Branching on symmetry in a 2-RDM bound: 8 electrons in 6 orbitals of nitryl chloride with its N–O4 bond stretched to 2.50 Å

Nitryl chloride (ClNO₂, SMILES Cl[N+](=O)[O-], with its heavy atoms numbered from the left), with its N–O4 bond stretched from 1.16 to 2.50 Å. It lies in the xy plane. Bond lengths in Å: N–O3 1.16. We keep 8 electrons in 6 localized RHF/6-31G* orbitals, and freeze the other 32. Filled in the mean field: 1 = s(O4), 2 = sp(N), 3 = πz(N–O3), 4 = p(O4). Empty: 5 = πz*(N–O3), 6 = p′(O4).

H = Σ h_pq E_pq + ½ Σ (pq|rs)(E_pq E_rs − δ_qr E_ps), where E_pq = a_p†a_q + b_p†b_q, and a and b annihilate up and down electrons. Our bounds are for this finite model, defined by these rounded integrals, with h_pq = h_qp, (pq|rs) = (qp|rs) = (rs|pq) and all others zero. All energies are in millihartree.
h11 = −4265, h22 = −3511, h33 = −2877, h44 = −3581, h55 = −2684, h66 = −3622, h12 = −21, h16 = 121, h24 = 1, h26 = 27, h35 = −320, h46 = 2
(11|11) = 796, (11|22) = 248, (11|33) = 173, (11|44) = 769, (11|55) = 187, (11|66) = 765, (22|22) = 800, (22|33) = 458, (22|44) = 243, (22|55) = 555, (22|66) = 267, (33|33) = 604, (33|44) = 172, (33|55) = 578, (33|66) = 183, (44|44) = 800, (44|55) = 184, (44|66) = 718, (55|55) = 608, (55|66) = 198, (66|66) = 794
(12|12) = 1, (14|14) = 157, (16|16) = 154, (23|23) = 33, (25|25) = 72, (26|26) = 13, (35|35) = 183, (46|46) = 40, (56|56) = 1
(11|26) = −43, (11|35) = 25, (22|12) = −3, (22|14) = 2, (22|16) = −40, (22|26) = 63, (22|35) = 161, (22|46) = −1, (33|12) = −2, (33|14) = −2, (33|16) = −20, (33|24) = −1, (33|26) = 32, (33|35) = −54, (44|16) = −2, (44|26) = −40, (44|35) = 24, (55|12) = −3, (55|16) = −24, (55|24) = −1, (55|26) = 42, (55|35) = 19, (66|12) = 1, (66|16) = −3, (66|26) = −44, (66|35) = 29
(12|16) = −12, (12|26) = −1, (12|35) = −2, (13|23) = −1, (13|25) = −1, (14|35) = 2, (14|46) = −1, (15|23) = −1, (15|25) = −2, (16|35) = −6, (23|25) = 48, (23|36) = 3, (23|56) = 5, (24|46) = −3, (25|36) = 5, (25|56) = 8, (26|35) = 16, (36|56) = 1

We want a narrow window on the energy E of the lowest singlet. Does symmetry help more than further positivity conditions? The variational 2-RDM (two-electron reduced density matrix) lower bound, or bootstrap, is a semidefinite program. Its unknowns are the one- and two-body moments (expectation values), and it minimizes ⟨H⟩ under conditions that the true state meets. The moments that it finds, the minimizer, need not be those of any state. They can be taken real, and averaged over spin rotations and the changes of orbitals' signs that leave H unchanged. We start with the sum rules ⟨N⟩ = 8, ⟨E_pq N⟩ = 8⟨E_pq⟩ and ⟨S²⟩ = 0, and with ⟨O†O⟩ ≥ 0 for every O that removes two electrons (the P condition), adds two (Q) or moves one (G). Our plan from the start is to branch on a symmetry. In the first step we compare that with some cheap conditions, and then we set a target for the gap. At each later step we try further conditions, going on to larger ones, up to a limit, if none gains much. We shortlist them by their results, and from that list keep the cheapest that meets the target, or else the cheapest that gains at least nine tenths as much as the best.

For orbital 1, say, α1 = a1†a1, β1 = b1†b1, α1′ = 1 − α1, n1 = E11, m1 = 2 − n1, S1 is its spin, and z1, s1 and d1 project on zero, single and double occupation. A configuration lists the number of electrons in each orbital. The upper bound comes from a trial state, here the lowest singlet eigenvector, at −17675.176. Its main configurations, with their weights rounded down, are 222200 63.6%, 222002 31.4%, 220220 3.0%, 220022 1.4%, 202220 0.17%, 202022 0.09%. Numbers are computed in floating point unless they are called proved. Proved bounds are rounded outwards. Unproved energies and gains can be off by 1 in their last digit, as we round them so that they add up. Working uses the printed numbers, an expectation value given without working uses the unrounded moments, and a 0 may be a small number rounded.

Step 1. P, Q and G give −17676.188, which leaves a gap of 1.012. We show a few of the moments, rounded, in units of 10⁻⁴. We mostly pick ones that differ a lot from the trial state's, or that a test below depends on.
moment | meaning | trial state | minimizer
m3m4 | holes in πz(N–O3) times holes in p(O4) | 578 | 75
m3n6 | holes in πz(N–O3) times electrons in p′(O4) | 583 | 113
m4n5 | holes in p(O4) times electrons in πz*(N–O3) | 617 | 159
n5n6 | electrons in πz*(N–O3) times electrons in p′(O4) | 621 | 222
S4·S6 | spin correlation of p(O4) and p′(O4) | 0 | −48
E52² | a pair from sp(N) to πz*(N–O3) | −1003 | −1120
E62E53 | electrons from sp(N) to p′(O4) and from πz(N–O3) to πz*(N–O3) | −240 | −450
Against the trial state, the minimizer changes the terms of H that move no electrons by +0.99. Among the others, it saves most on moving a pair from sp(N) to πz*(N–O3) (−0.84), then two electrons from sp(N) and πz(N–O3) to πz*(N–O3) and p′(O4) (−0.70), then a pair from sp(N) to p′(O4) (−0.32).

To find the numbered tests, we scan thousands of simple inequalities at the minimizer, and pick a few that it breaks, favouring short ones with a large estimated gain.

(1) An odd number of electrons in s(O4), p(O4), πz*(N–O3) and p′(O4) leaves a net spin. With Y = m1 + m4 + n5 − n6 − 1 and T = S1 + S4 + S5 + S6, Y + 2Tz is odd, so its square is at least 1, and averaging over rotations gives 3Y² + 4T² ≥ 3.
⟨Y²⟩ = ⟨1 − m1 − m4 − n5 + 3 n6 + 2 z1 + 2 z4 + 2 d5 + 2 d6 + 2 m1m4 + 2 m1n5 − 2 m1n6 + 2 m4n5 − 2 m4n6 − 2 n5n6⟩ = 10000 − 14 − 6578 − 984 + 3(6606) + 2(7) + 2(3235) + 2(475) + 2(3276) + 2(0) + 2(24) − 2(27) + 2(159) − 2(13086) − 2(222) = 9924
⟨T²⟩ = ⟨¾ s1 + ¾ s4 + ¾ s5 + ¾ s6 + 2 S1·S4 + 2 S1·S5 + 2 S1·S6 + 2 S4·S5 + 2 S4·S6 + 2 S5·S6⟩ = ¾(0) + ¾(108) + ¾(34) + ¾(54) + 2(0) + 2(0) + 2(0) + 2(−33) + 2(−48) + 2(13) = 11
⟨3Y² + 4T² − 3⟩ = 3(9924) + 4(11) − 30000 = −184, which is impossible. The trial state gives 18.5.

Erdahl's T1 condition is ⟨O†O + OO†⟩ ≥ 0 for any sum O of products of three annihilators. The three-body terms cancel. T2 is like T1, but for products of a creator followed by two annihilators. T2′ extends T2 by letting each of its two squares add its own single annihilators, on any of the same orbitals, to O. Braces limit O to some orbitals. Three sets in braces give the orbitals for each of O's three factors.
A condition's cost is its number of Lagrange multipliers: one for an equation or inequality, and r(r + 1)/2 for each spin block with r rows, which makes 2034 for P, Q and G. Its least eigenvalue is that of its matrix at the current minimizer, in the moments' units, with a row for each distinct product of operators. Its gain is the rise in the bound when we add it and solve again.
To search for good orbitals for a type of condition, we estimate the gains of many choices, solve with up to three of the most promising, and list the best. Other candidates may just take the orbitals of a numbered test. In all we solve with 9 conditions, and list 4.
condition | cost | least eigenvalue | gain
(1) alone | 1 | – | 0.176
T1 on {2,3,4,5} | 220 | −11 | 0.313
T1 on {2,3,5,6} | 220 | −25 | 0.422
T2′ on {2,5}†{2,5}{3,6} | 336 | −23 | 0.125

Now consider symmetry. Every term of H changes the number of electrons in {3,5} by an even amount, so an eigenstate can be taken to have a definite parity there, which is that of the number of singly occupied orbitals.
{3,5} is even in the trial state, which requires s3 − s5 = 0. The minimizer has ⟨s3 − s5⟩ = 17 − 34 = −17, which shows that it mixes in the other parity.

We can ask that a few orbitals have a positive reduced density matrix, with only the electron numbers and spins that the other orbitals can complete. Its higher moments are new unknowns, shared with any other condition on those orbitals.
We can add the density matrix of such a set with both parities, or branch: solve once with only its even states and once with only its odd ones, and take the lower of the two bounds.
orbitals | both parities | even | odd | gain
{3,5} | −17676.188 | −17675.974 | −17419.044 | 0.214
As planned, we branch on {3,5}, which gains less than the best of the conditions above, even though we put a low cap on their cost. Adding all of T1 instead would gain 0.513 at a cost of 2695. The odd branch is already above the trial state, so only the even one needs more work, and its gap is 0.798. We set a target of 0.07. From now on, a density matrix keeps only the states that can occur in that branch.

Step 2. The unit is now 10⁻⁵.
moment | meaning | trial state | minimizer
z2 | sp(N) empty | 267 | 341
m2n5 | holes in sp(N) times electrons in πz*(N–O3) | 1106 | 1360
m3m4 | holes in πz(N–O3) times holes in p(O4) | 5778 | 775
m3n6 | holes in πz(N–O3) times electrons in p′(O4) | 5829 | 1132
E52² | a pair from sp(N) to πz*(N–O3) | −10033 | −10795

(2) X = m2 + m3 − n5, or 4 less the electrons in sp(N), πz(N–O3) and πz*(N–O3), takes integer values, so X² ≥ X.
⟨X⟩ = ⟨m2 + m3 − n5⟩ = 737 + 9221 − 9730 = 228
⟨X²⟩ = ⟨m2 + m3 + n5 + 2 z2 + 2 z3 + 2 d5 + 2 m2m3 − 2 m2n5 − 2 m3n5⟩ = 737 + 9221 + 9730 + 2(341) + 2(4476) + 2(4730) + 2(183) − 2(1360) − 2(18172) = 84
⟨½X(X − 1)⟩ = ½(84) − ½(228) = −72, which is impossible. The trial state gives 8.6.

(3) The spin of πz*(N–O3) can couple to sp(N) only while that holds one electron, and S2·S5 is −¾ in a singlet and ¼ in a triplet. So S2·S5 ≤ ¼ s2.
⟨¼ s2 − S2·S5⟩ = ¼(56) − 27 = −13, which is impossible. The trial state gives 1.9.

Doublet or quartet limits O to that spin. A density matrix has a row for each allowed state. Higher moments are chosen to make the least eigenvalue as large as possible, even where kept conditions share them.
We solve with 12 conditions, and list 7.
condition | cost | least eigenvalue | gain
density matrix of {2,5} | 15 | −6.4 | 0.022
(2) for every choice of orbitals | 20 | – | 0.126
quartet T2 on {2,4,6} | 45 | −106 | 0.039
quartet T1 on {1,2,3,4,5} | 55 | 2.0 | 0.000
T1 on {2,3,5,6} | 220 | −139 | 0.292
T2 on {2,3,6}†{2,3}{2,5} | 276 | −104 | 0.056
T2′ on {2,5,6}†{2}{3,5,6} | 396 | −95 | 0.047
We keep T1 on {2,3,5,6}, and the gap falls to 0.506.

Step 3.
moment | meaning | trial state | minimizer
z2 | sp(N) empty | 267 | 302
m3m4 | holes in πz(N–O3) times holes in p(O4) | 5778 | 623
m3n6 | holes in πz(N–O3) times electrons in p′(O4) | 5829 | 858
S2·S6 | spin correlation of sp(N) and p′(O4) | −19 | −54
E62E53 | electrons from sp(N) to p′(O4) and from πz(N–O3) to πz*(N–O3) | −2400 | −3295

(4) W = 2 S2·S3 + S2·S6 vanishes unless sp(N) has an unpaired electron. If only orbital 3 has one too, W ≥ −3/2, and if only 6 has, W ≥ −¾. If both have, W is ¾ in the quartet and −¾ ± ½√3 in the doublets. So, rounding down, W ≥ −(13/8) s2.
⟨(13/8) s2 + 2 S2·S3 + S2·S6⟩ = (13/8)(42) + 2(−35) + (−54) ≈ −56, which is impossible. The trial state gives 9.3.

A triangle inequality says that the probabilities of an occupation pattern on three spin orbitals and of its opposite have a nonnegative sum.
We solve with 13 conditions, and list 8.
condition | cost | least eigenvalue | gain
(4) alone | 1 | – | 0.014
(2) for every choice of orbitals | 20 | – | 0.002
quartet T1 on {1,2,3,4,5} | 55 | 2.2 | 0.000
density matrix of {2,3,6} | 80 | −29 | 0.135
quartet T2 on {2,3,5,6} | 300 | −282 | 0.052
T2 on {2,4,6}†{4,6}{2,4,6} | 345 | −139 | 0.030
T2′ on {2,4,6}†{2,4}{4,6} | 423 | −105 | 0.030
all triangle inequalities | 440 | −15 | 0.005
The last addition has cut the gain of (2) for every choice of orbitals from 0.126 to 0.002. We keep the density matrix of {2,3,6}, and the gap falls to 0.371.

Step 4.
moment | meaning | trial state | minimizer
z1 | s(O4) empty | 61 | 67
m3m4 | holes in πz(N–O3) times holes in p(O4) | 5778 | 1645
m4n5 | holes in p(O4) times electrons in πz*(N–O3) | 6169 | 1772
E41n5 | an electron from s(O4) to p(O4), times electrons in πz*(N–O3) | −19 | −439
E62E53 | electrons from sp(N) to p′(O4) and from πz(N–O3) to πz*(N–O3) | −2400 | −3221
Against the trial state, the minimizer changes the terms of H that move no electrons by +0.31. Among the others, it saves most on moving two electrons from sp(N) and πz(N–O3) to πz*(N–O3) and p′(O4) (−0.26), then a pair from sp(N) to p′(O4) (−0.14), then a pair from πz(N–O3) to πz*(N–O3) (−0.10).

(5) This tests the amplitude for moving an electron from s(O4) to p(O4) with the T2 operators u = b1†a1b5, v = b1†a1b3 and w = b4†a1b5, writing (u,v) for ⟨u†v + vu†⟩.
(u,u) = ⟨α1β1′β5 + α1′β1β5′⟩ = ⟨½ m1 − z1 − ⅔ S1·S5⟩ = ½(140) − 67 − ⅔(3) = 1
(v,v) = ⟨α1β1′β3 + α1′β1β3′⟩ = ⟨½ m1 − z1 − ⅔ S1·S3⟩ = ½(140) − 67 − ⅔(4) ≈ 0.3
(w,w) = ⟨α1β4′β5 + α1′β4β5′⟩ = ⟨½ m1 − ¼ m1m4 − ¼ m1n5 + ¼ m4n5 + ⅓ S1·S4 − ⅓ S1·S5 − ⅓ S4·S5⟩ = ½(140) − ¼(4) − ¼(203) + ¼(1772) + ⅓(0) − ⅓(3) − ⅓(−59) ≈ 480
(u,v) = ⟨−b5†b3α1′ + b5†b3β1′⟩ = ⟨−⅙ E53m1 + ⅓ E51E13⟩ = −⅙(−1) + ⅓(8) ≈ 2.8
(u,w) = ⟨b4†b1α1′ − b4†b1β5⟩ = ⟨½ E41m1 − ⅙ E41n5 + ⅙ E51E45⟩ = ½(0) − ⅙(−439) + ⅙(215) = 109
(v,w) = ⟨b1†b5†b4b3⟩ = ⟨⅙ E13E54 − ⅙ E53E14⟩ = ⅙(−63) − ⅙(79) ≈ −23.7
For O = 6u − 2v − w, (O,O) = 36(1) + 4(0.3) + 480 − 24(2.8) − 12(109) + 4(−23.7) ≈ −953, which is impossible. The trial state gives 1630.

(6) The spin of s(O4) can't pair fully with sp(N) and p′(O4) at once. They have spin j ≤ 1, and its product with a spin ½ is at least −(j + 1)/2. So S1·(S2 + S6) ≥ −s1.
⟨s1 + S1·S2 + S1·S6⟩ = 6 + (−5) + (−6) = −5, which is impossible. The trial state gives 1.5. Mixing in 5/6.5 ≈ 77% of the trial state would repair it, so alone it can close at most that much of the gap.

We solve with 33 conditions, and list 12. From a long list like this one we also drop some at random, but never the best of all.
condition | cost | least eigenvalue | gain
(6) alone | 1 | – | 0.002
(5) with any coefficients | 6 | −25 | 0.007
T2 on {1,4}†{1}{3,5} | 46 | −28 | 0.008
density matrix of {1,2,6} | 91 | −1.2 | 0.024
quartet T1 | 210 | 0.49 | 0.000
quartet T2 on {2,3,5,6} | 300 | −97 | 0.014
quartet T2 on {1,2,3,6} | 300 | −11 | 0.015
T2′ on {4,5,6}†{4,6}{4,5,6} | 510 | −487 | 0.017
density matrices of {2,3,5,6} and {2,4,5,6} | 521 | −40 | 0.285
all of T1 | 2695 | −205 | 0.054
quartet T2 | 4095 | −259 | 0.078
T2 on {1,3,4,5,6}†{1,4,6}{1,3,4,5} | 6085 | −309 | 0.062
We keep the density matrices of {2,3,5,6} and {2,4,5,6}, and the gap falls to 0.086.

Step 5. The unit is now 10⁻⁶.
moment | meaning | trial state | minimizer
z1 | s(O4) empty | 615 | 656
m1m3 | holes in s(O4) times holes in πz(N–O3) | 161 | 2040
m1n5 | holes in s(O4) times electrons in πz*(N–O3) | 182 | 2140
S1·S6 | spin correlation of s(O4) and p′(O4) | −32 | −54
E61E53 | electrons from s(O4) to p′(O4) and from πz(N–O3) to πz*(N–O3) | 8829 | 15541

(7) This tests the amplitude for moving an electron from p(O4) to p′(O4) with the T2 operators u = b1†a1a6 and v = b1†a1a4.
(u,u) = ⟨α1β1′α6 + α1′β1α6′⟩ = ⟨½ m1 − z1 + ⅔ S1·S6⟩ = ½(1351) − 656 + ⅔(−54) = −16.5, which is already impossible
(v,v) = ⟨α1β1′α4 + α1′β1α4′⟩ = ⟨½ m1 − z1 + ⅔ S1·S4⟩ = ½(1351) − 656 + ⅔(−5) ≈ 16.2
(u,v) = ⟨−a6†a4α1′ + a6†a4β1′⟩ = ⟨⅙ E64m1 − ⅓ E61E14⟩ = ⅙(23) − ⅓(−27) ≈ 12.8
For O = 4u − v, (O,O) = 16(−16.5) + 16.2 − 8(12.8) ≈ −350, which is impossible. The trial state gives 137. So alone it can close at most 350/487 ≈ 72% of the gap.

(8) The spin of p′(O4) can couple to s(O4) only while that holds one electron. So S1·S6 ≥ −¾ s1.
⟨¾ s1 + S1·S6⟩ = ¾(39) + (−54) = −24.75, which is impossible. The trial state gives 7.2. So alone it can close at most 24.75/31.95 ≈ 77% of the gap.

condition | cost | least eigenvalue | gain
(7) alone | 1 | – | 0.005
(8) alone | 1 | – | 0.004
(8) for every choice of orbitals | 30 | – | 0.004
density matrix of {1,4,6} | 91 | −2.6 | 0.008
all triangle inequalities | 440 | −16 | 0.004
T2′ on {1,2,4}†{1,5,6}{3,5,6} | 1656 | −155 | 0.015
quartet T2 | 4095 | −416 | 0.056
We keep quartet T2, and the gap falls to 0.030.

That meets the target. Without branching, the same additions and the density matrix of {3,5} with both parities would leave 0.038. For comparison, the even branch would leave 0.426 with all of T1 at a cost of 2695, or 0.016 with all of T2′ at a cost of 30201.

For the conditions that we kept, the Lagrange multipliers write H as a constant plus terms with nonnegative expectation values (a sum-of-squares certificate, too long to print). Rounding them and the trial state, checking in exact arithmetic and rounding the result outwards proves that the odd branch is at least −17419.044, and that −17675.207 ≤ E ≤ −17675.176.
Evaluating the certificate in the trial state shows where the remaining gap is, rounded so as to add up: 0.003 in Q, 0.005 in G, 0.010 in the density matrices of {2,3,5,6} and {2,4,5,6} and 0.012 in quartet T2. The other conditions have under 0.001 each.